Ground state of 25 particles with the Yukawa repulsion exp(−r)/r in a 2D quartic trap

25 identical classical particles move in 2 dimensions, each with the energy U = ρ⁴/4 at distance ρ from the centre. Each of the 300 pairs adds v = exp(−r)/r, with r the straight-line distance. Enclose the lowest energy E₀ over all configurations.

Bounds are rounded outwards (lower ones down, upper ones up). Gaps come from the printed bounds.

The tangent in r² at r = 1.87 gives v ≥ 0.20069 − 0.033822r² (rounded outwards). As Σ_pairs r² ≤ 25 Σρ², each particle is left with U − 0.84555ρ² ≥ −0.71496, and E₀ ≥ 42.3. A regular 25-gon at ρ = 1.53 has the distances 0.384, 0.761, 1.126, 1.474, 1.799, 2.095, 2.358, 2.584, 2.769, 2.91, 3.006, 3.054. Unrounded, they give v = 1.777, 0.6139, 0.2878, 0.1553, 0.09203, 0.05877, 0.04014, 0.02922, 0.02266, 0.01871, 0.01647, 0.01545, with U = 1.36995, so E₀ ≤ 112.5.

The best of 600 numerical descents (one mirror line), with its particles grouped by ρ, and with distances and energies from the unrounded positions:
particles | ρ | azimuths φ (°) | nearest r | ΣU | Σv within
2 | 0.335 | 90 270 | 0.671 | 0.0063 | 0.7622
8 | 0.93 to 1.02 | 23 68 114 158 202 246 292 337 | 0.68 to 0.72 | 1.8424 | 7.5462
15 | 1.6 to 1.7 | 0 23 47 71 95 120 144 168 192 216 240 265 289 313 337 | 0.66 to 0.7 | 27.9036 | 16.1924
Pairs between rows add 6.6183 (1 with 2), 3.6800 (1 with 3), 22.3557 (2 with 3). The total, verified and rounded up, gives E₀ ≤ 86.908.

Let K(x, x′) = Σ_m K_m(ρ, ρ′) cos m(φ − φ′). If each K_m is a positive semidefinite form in a few functions of ρ, then Σ_ij K, with i = j included, is a sum of squares. Subtracting it and sharing the one-body terms among the pairs gives E₀ ≥ 300 min [v − 2K(x, x′) + W(x) + W(x′)] with W = [U − K(x, x)]/24. With functions adapted to the trial configuration above, a semidefinite program picks K at sampled positions, and the minimum is then bounded rigorously on small cells, and far out by the growth of U. Its dual, the relaxed optimum, is a pair distribution that no configuration need have. The table gives its (uncertified) particle count and mean ρ in zones cut midway between the rows above. Gaps are relative to 25a|v′(a)| = 31.3, with a = 0.679 the median nearest distance.
functions for m = 0, 1, … | relaxed optimum | lower bound | gap | seconds
4 2 1 1 1 | 0.77 at 0.57, 12.86 at 1.06, 11.37 at 1.57 | 71.1 | 51% | 7.0
4 3 2 2 2 1 1 1 | 4.15 at 0.51, 1.19 at 1.11, 19.66 at 1.5 | 80.22 | 21% | 8.6
6 5 4 3 3 3 2 2 1 1 1 1 | 0.92 at 0.15, 7.99 at 0.88, 16.09 at 1.62 | 85.75 | 3.7% | 10
8 7 6 6 5 5 4 4 3 3 2 2 2 1 1 1 1 | 2.09 at 0.37, 8.4 at 1, 14.51 at 1.66 | 86.759 | 0.48% | 21
11 9 8 8 7 7 7 6 6 5 5 4 4 4 3 3 3 2 2 2 1 1 1 | 2.05 at 0.35, 8.34 at 0.99, 14.61 at 1.66 | 86.811 | 0.31% | 54

A harmonic costs nothing on a thin ring where its own sum vanishes. On the trial's largest row, the unrounded angles give Σ_ij cos m(φ − φ′) = 0.004, 0.03, 5×10⁻⁸, 0.0002, 0.0006, 0.005, 0.04, 0.04, 0.01, 0.0004, 2×10⁻⁵, 0.004, 1.04, 1 for m = 1 to 14. Of the best kernel's gap of 0.097 (with shares from unrounded values), 13% is the trial's Σ_ij K, led by m = 0 (6%). Passing from sampled positions to whole cells loses 66%, and the rest is pairs above the minimum.

The number n of particles with ρ < 1.3125 is 10 in the trial and 10.39 in the best kernel's relaxed optimum. Once n is fixed, pairs with two, one or no particles there can have separate minima. For n = 10 a new kernel gives 45 × 0.285856 + 150 × 0.289408 + 105 × 0.291093 ≥ 86.839. One more kernel is made for n = 0 to 9 together and one for n = 11 to 25 together (132 s in all), and each n takes the best bound from any kernel, the earlier ones included:
n | E, at least
0 to 7 | 87.165
8 | 87.051
9 | 86.933
10 | 86.839
11 | 86.852
12 | 86.909
13 to 25 | 86.966
Bounds above 86.908 rule out all but n = 10 and 11 for a ground state. In all, 86.839 ≤ E₀ ≤ 86.908, a gap of 0.22% against the tangent's 143%.